Lowest level of a polyomino of 17 squares with repulsive walls

· A B · ·
· C D E ·
F G H I J
K L M N O
P · · · Q

In the union of these 17 unit squares, a particle has the energy ∫|∇ψ|² + ∮αψ², so that ∂ψ/∂n + αψ = 0 on the boundary. Here α = 3 on every wall. Bound the lowest eigenvalue λ, in the continuum. Where is the coarse lower bound's slack?

Bounds are rounded outwards (lower ones down, upper ones up). Gaps come from the printed bounds.

A constant ψ gives λ ≤ (3×22)/17 = 66/17. Along a straight run of squares, the energy per unit probability is at least the lowest level of an interval with the same length and end coefficients.

direction | runs | length | α at the ends | level ≥
along x | AB | 2 | 3, 3 | 1.421
along x | CDE | 3 | 3, 3 | 0.741
along x | FGHIJ, KLMNO | 5 | 3, 3 | 0.308
along x | P, Q | 1 | 3, 3 | 3.906
along y | ACGL, BDHM | 4 | 3, 3 | 0.455
along y | EIN, FKP, JOQ | 3 | 3, 3 | 0.741

No square's two runs are cheaper than G's, so slicing gives λ ≥ 0.763.

From above, try a piecewise bilinear ψ with these corner values:

 ·  1  3  1  ·  ·
 ·  4 12  7  1  ·
 1  7 20 19  7  1
 3 12 19 19 12  3
 2  4  6  6  4  2
 0  0  ·  ·  0  0

Summed over A to Q, ∫|∇ψ|² = (402 + 420 + 868 + 670 + 1008 + 420 + 660 + 4 + 604 + 420 + 352 + 808 + 1014 + 808 + 352 + 64 + 64)/6 = 4469/3 and ∫ψ² = (1092 + 1398 + 4588 + 7900 + 3096 + 1398 + 7890 + 13342 + 7606 + 1398 + 1156 + 4180 + 6132 + 4180 + 1156 + 112 + 112)/36 = 16684/9. The integral of ψ² is 263 where α = 3. So λ ≤ 5127/4171 ≤ 1.230.

Hersch's method gives each shared edge its own number p, and adds p∫ψ² over that edge to the energy on one side and −p∫ψ² on the other, which changes nothing in total. Each square then separates into intervals with these Robin coefficients at their ends (α at walls), and λ is at least the lowest square's level. The table gives each interval's two coefficients and its ground state, with rounded constants and coordinates measured within the square, and adds up the exact levels, each rounded down.

square | x ends: ground state | y ends: ground state | level ≥
A | (3, −0.25): sin(1.00x + 0.32) | (−0.71, 3): sin(0.301(1−y) + 0.10) | 1.007 + 0.090 = 1.097
B | (0.25, 3): sin(1.34(1−x) + 0.42) | (−1.03, 3): sinh(0.829(1−y) + 0.28) | 1.786 − 0.688 = 1.098
C | (3, −0.23): sin(1.02x + 0.33) | (−0.38, 0.71): sin(0.233(1−y) + 0.32) | 1.042 + 0.054 = 1.096
D | (0.23, 0.52): cos(0.830x − 0.27) | (−0.25, 1.03): sin(0.642(1−y) + 0.56) | 0.688 + 0.412 = 1.100
E | (−0.52, 3): sin(0.704(1−x) + 0.23) | (−0.46, 3): sin(0.785(1−y) + 0.26) | 0.495 + 0.615 = 1.110
F | (3, −1.03): sinh(0.829x + 0.28) | (0.25, 3): sin(1.34(1−y) + 0.42) | −0.688 + 1.786 = 1.098
G | (1.03, −0.24): sin(0.653x + 0.57) | (0.33, 0.38): cos(0.818y − 0.38) | 0.427 + 0.669 = 1.096
H | (0.24, 0.27): cos(0.699x − 0.33) | (0.4, 0.25): cos(0.782y − 0.47) | 0.488 + 0.611 = 1.099
I | (−0.27, 1.02): sin(0.615(1−x) + 0.54) | (0.32, 0.46): cos(0.853y − 0.36) | 0.377 + 0.728 = 1.105
J | (−1.02, 3): sinh(0.813(1−x) + 0.28) | (0.23, 3): sin(1.33(1−y) + 0.42) | −0.662 + 1.758 = 1.096
K | (3, −0.55): sin(0.659x + 0.22) | (1.7, −0.25): sin(0.825y + 0.45) | 0.434 + 0.680 = 1.114
L | (0.55, −0.18): cos(0.491x − 0.84) | (3, −0.33): sin(0.929y + 0.30) | 0.240 + 0.863 = 1.103
M | (0.18, 0.2): cos(0.607x − 0.29) | (3, −0.4): sin(0.856y + 0.28) | 0.368 + 0.732 = 1.100
N | (−0.2, 0.57): cos(0.477x + 0.40) | (3, −0.32): sin(0.939y + 0.30) | 0.227 + 0.881 = 1.108
O | (−0.57, 3): sin(0.627(1−x) + 0.21) | (1.7, −0.23): sin(0.844y + 0.46) | 0.393 + 0.712 = 1.105
P | (3, 3): sin(1.98x + 0.58) | (3, −1.7): sinh(1.67y + 0.63) | 3.906 − 2.775 = 1.131
Q | (3, 3): sin(1.98x + 0.58) | (3, −1.7): sinh(1.67y + 0.63) | 3.906 − 2.775 = 1.131

Hence λ ≥ 1.096, set by C, G and J. Subdividing tightens this. Each row below uses the optimal p on its grid for the lower bound, and Rayleigh–Ritz with piecewise biquadratic functions for the upper one. Graded parts grow as 1:3:5:… from both ends.

parts per side | numbers p | functions | lower | upper | gap/upper | time
1 | 23 | 91 | 1.102 | 1.127 | 2.2% | 10 ms
2 equal | 114 | 317 | 1.1155 | 1.1244 | 0.79% | 20 ms
4 graded | 500 | 1177 | 1.1211 | 1.1238 | 0.24% | 60 ms
8 graded | 2088 | 4529 | 1.12298 | 1.12369 | 0.063% | 0.2 s
16 graded | 8528 | 17761 | 1.12349 | 1.12368 | 0.017% | 1.2 s

With undivided squares, the best p makes all 17 levels equal, and their Lagrange multipliers act as probabilities. On the best trial state the 17 inequalities have a total slack of 1.12368 − 1.102 ≈ 0.022. The shares, uncertified, are:

square | multiplier | trial probability | slack
H | 19.2% | 19.7% | 1.1%
G | 12.3% | 12.5% | 16.7%
D | 12.4% | 12.1% | 14.1%
I | 11.5% | 11.3% | 15.4%
M | 8.4% | 8.9% | 0.1%
C | 7.1% | 7.1% | 3.1%
L | 6.1% | 6.2% | 1.6%
N | 5.9% | 5.9% | 1.6%
E | 4.8% | 4.7% | 9.5%
F | 2.2% | 2.3% | 9.4%
B | 2.2% | 2.1% | 6.3%
J | 2.1% | 2.0% | 6.9%
K | 1.9% | 1.8% | 3.3%
A | 1.7% | 1.6% | 0.4%
O | 1.8% | 1.6% | 3.1%
P | 0.2% | 0.1% | 3.8%
Q | 0.2% | 0.1% | 3.6%